An acceptor in a spherical valence band in an exchange field

The Luttinger parameters are γ₁ = 1 and γ₂ = γ₃ = 0.2. With spin-3/2 matrices J, in effective atomic units, H = 0.75p² − 0.2(p·J)² − 0.05J_z − 1/r. Enclose E, the lowest level with F_z = L_z + J_z = 5/2 and odd parity, in the 3D continuum.

Bounds are rounded outwards (lower ones down, upper ones up), and each ε up to which W ≥ 0 is proved is rounded down. Gaps and percentages come from the printed numbers.

The bands' inverse masses are 0.6 and 1.4. At p = 0 the states J_z = 3/2, 1/2, −1/2, −3/2 have energies −0.075, −0.025, 0.025 and 0.075, so the lowest edge is E₀ = −0.075. The kinetic energy is ½p·Gp for a 12×12 matrix G, whose symmetric choice has eigenvalues 0.2 (×4), 1.2 (×6) and 2 (×2). The momenta commute, so 0.4iε_abc J_c can be added to G_ab for free, which makes them 0.6 (×10) and 3 (×2).

The kinetic energy is at least 0.3p², and the sector's lowest Coulomb level has n = 2, so E ≥ −1/(2·0.6·2²) − 0.075 ≥ −0.2834. From above, the trial function r e^(−λr) with nℓ, m, spin = 2p, 1, 3/2 has ⟨H⟩ = 0.54λ² − 0.5λ − 0.075, and λ = 0.46 gives E ≤ −0.1907.

To prove E ≥ ε, show that H − ε has no negative eigenvalue. For a share t of the kinetic energy, write H − ε = [t(p² + λ²)/2 − 1/r] + W. The bracket is diagonal in the Sturmians, which are Coulomb functions with the common exponent λ and ⟨1/r⟩ = 1. Its entries are tλn − 1, with n = radial nodes + ℓ + 1, so only the first few are negative. W is a sum of squares ‖Xψ‖². Projecting each Xψ on a few Sturmians can only lower it, and leaves a finite matrix (Bazley–Fox).

Take t = 0.59, λ = 0.7 and ε = −0.2196, so that W = ½p·(G − 0.59)p + diag(0.00005, 0.05005, 0.10005, 0.15005). Drop the last term, which is positive. Let c₁ to c₆ be ψ's coefficients on (nℓ, m, spin) = (2p, 1, 3/2), (3p, 1, 3/2), (4p, 1, 3/2), (4f, 3, −1/2), (4f, 2, 1/2), (4f, 1, 3/2). The bracket is nonnegative on all others, and on these it gives
  −0.174c₁² + 0.239c₂² + 0.652c₃² + 0.652c₄² + 0.652c₅² + 0.652c₆².
Projected on n ≤ 3, the term in p·(G − t)p adds
  0.2862(c₁ + 0.004076c₂ − 0.3136c₃ + (45√3/92)c₄ − (45√2/92)c₅ + (9√15/92)c₆)²
  + 0.003495(c₂ + (√10/5)c₃ − (8√3/49)c₄ + (8√2/49)c₅ − (8√15/245)c₆)²
  + 0.001750(c₃)²
  + 0.009536(c₄ − 0.3670c₅ + (8√5/89)c₆)²
  + 0.006823(c₅ − 0.1263c₆)²
  + 0.005613(c₆)².
The sum has the diagonal 0.112, 0.242, 0.683, 0.867, 0.797, 0.699. Eliminating c₆ down to c₁ gives the pivots 0.699, 0.789, 0.822, 0.673, 0.242, 0.0028. With no negative pivots, E ≥ −0.2196.

Now every square is projected on n ≤ N + 1 and ℓ ≤ max ℓ + 1. The upper bound is Rayleigh–Ritz's on n ≤ N, with its own λ, and both are checked in interval arithmetic.
N | max ℓ | functions | λ | t | lower | upper | gap/binding | seconds, given λ
2 | 1 | 1 | 0.7 | 0.58 | −0.220 | −0.190 | 0.22 | 0.1
3 | 2 | 2 | 0.65 | 0.59 | −0.2116 | −0.190 | 0.16 | 0.2
4 | 3 | 6 | 0.65 | 0.59 | −0.20940 | −0.20786 | 0.012 | 0.1
6 | 5 | 18 | 1 | 0.26 | −0.20870 | −0.208527 | 0.0013 | 0.2
8 | 6 | 34 | 1 | 0.26 | −0.208607 | −0.208567 | 3.0e-4 | 0.2
11 | 7 | 74 | 1.2 | 0.18 | −0.2085841 | −0.2085782 | 4.4e-5 | 0.2
15 | 8 | 122 | 1.5 | 0.11 | −0.20858005 | −0.20857911 | 7.0e-6 | 0.3
21 | 9 | 242 | 1.5 | 0.11 | −0.208579276 | −0.208579194 | 6.1e-7 | 0.5
The binding energy obeys 0.133579194 ≤ E₀ − E ≤ 0.133579276, and relative gaps use its lower end. The earlier lower bounds fall short of the best upper one by 56% (heaviest mass) and 8.3% (the worked projection).

Keeping only the lowest angular momenta, at N = 11 and the same λ, with t searched afresh:
max ℓ | its weight in ψ at N = 21 (uncertified) | lower | upper
1 | 0.9181 | −0.229 | −0.190
3 | 0.0818 | −0.208607 | −0.208543
5 | 9.2e-5 | −0.2085841 | −0.2085782

At N = 11 and λ = 1.2, a small t leaves more Sturmians with tλn < 1, and a large t makes W ≥ 0 fail sooner:
t | 1/(tλ) | W ≥ 0 is proved up to ε = | lower
0.02 | 41.7 | −0.0894 | none found
0.04 | 20.8 | −0.1038 | none found
0.1 | 8.33 | −0.1470 | −0.2085857
0.18 | 4.63 | −0.2046 | −0.2085841
0.35 | 2.38 | −0.3270 | −0.328

The best Ritz function's moments (uncertified), with the first trial's in brackets, are ⟨1/r⟩ ≈ 0.276 (0.230), ⟨r⟩ ≈ 4.59 (5.43), ⟨p²⟩ ≈ 0.345 (0.212), ⟨J_z⟩ ≈ 1.41 (1.50) and ⟨J_z²⟩ ≈ 2.12 (2.25).

Other levels, bounded the same way:
sector | level | lower | upper | level − E ≥ | ≤
F_z = 3/2, even | 1 | −0.65661 | −0.65657 | −0.44804 | −0.44799
F_z = 1/2, even | 1 | −0.60942 | −0.60934 | −0.40085 | −0.40076
F_z = 3/2, odd | 1 | −0.25728 | −0.25727 | −0.04871 | −0.04869

Varying the coefficient of −J_z:
coefficient of −J_z | E₀ | binding at least | at most
0 | 0 | 0.14035 | 0.14036
0.025 | −0.0375 | 0.13631 | 0.13632
0.05 | −0.075 | 0.13357 | 0.13358
0.1 | −0.15 | 0.13007 | 0.13008
0.2 | −0.3 | 0.12640 | 0.12641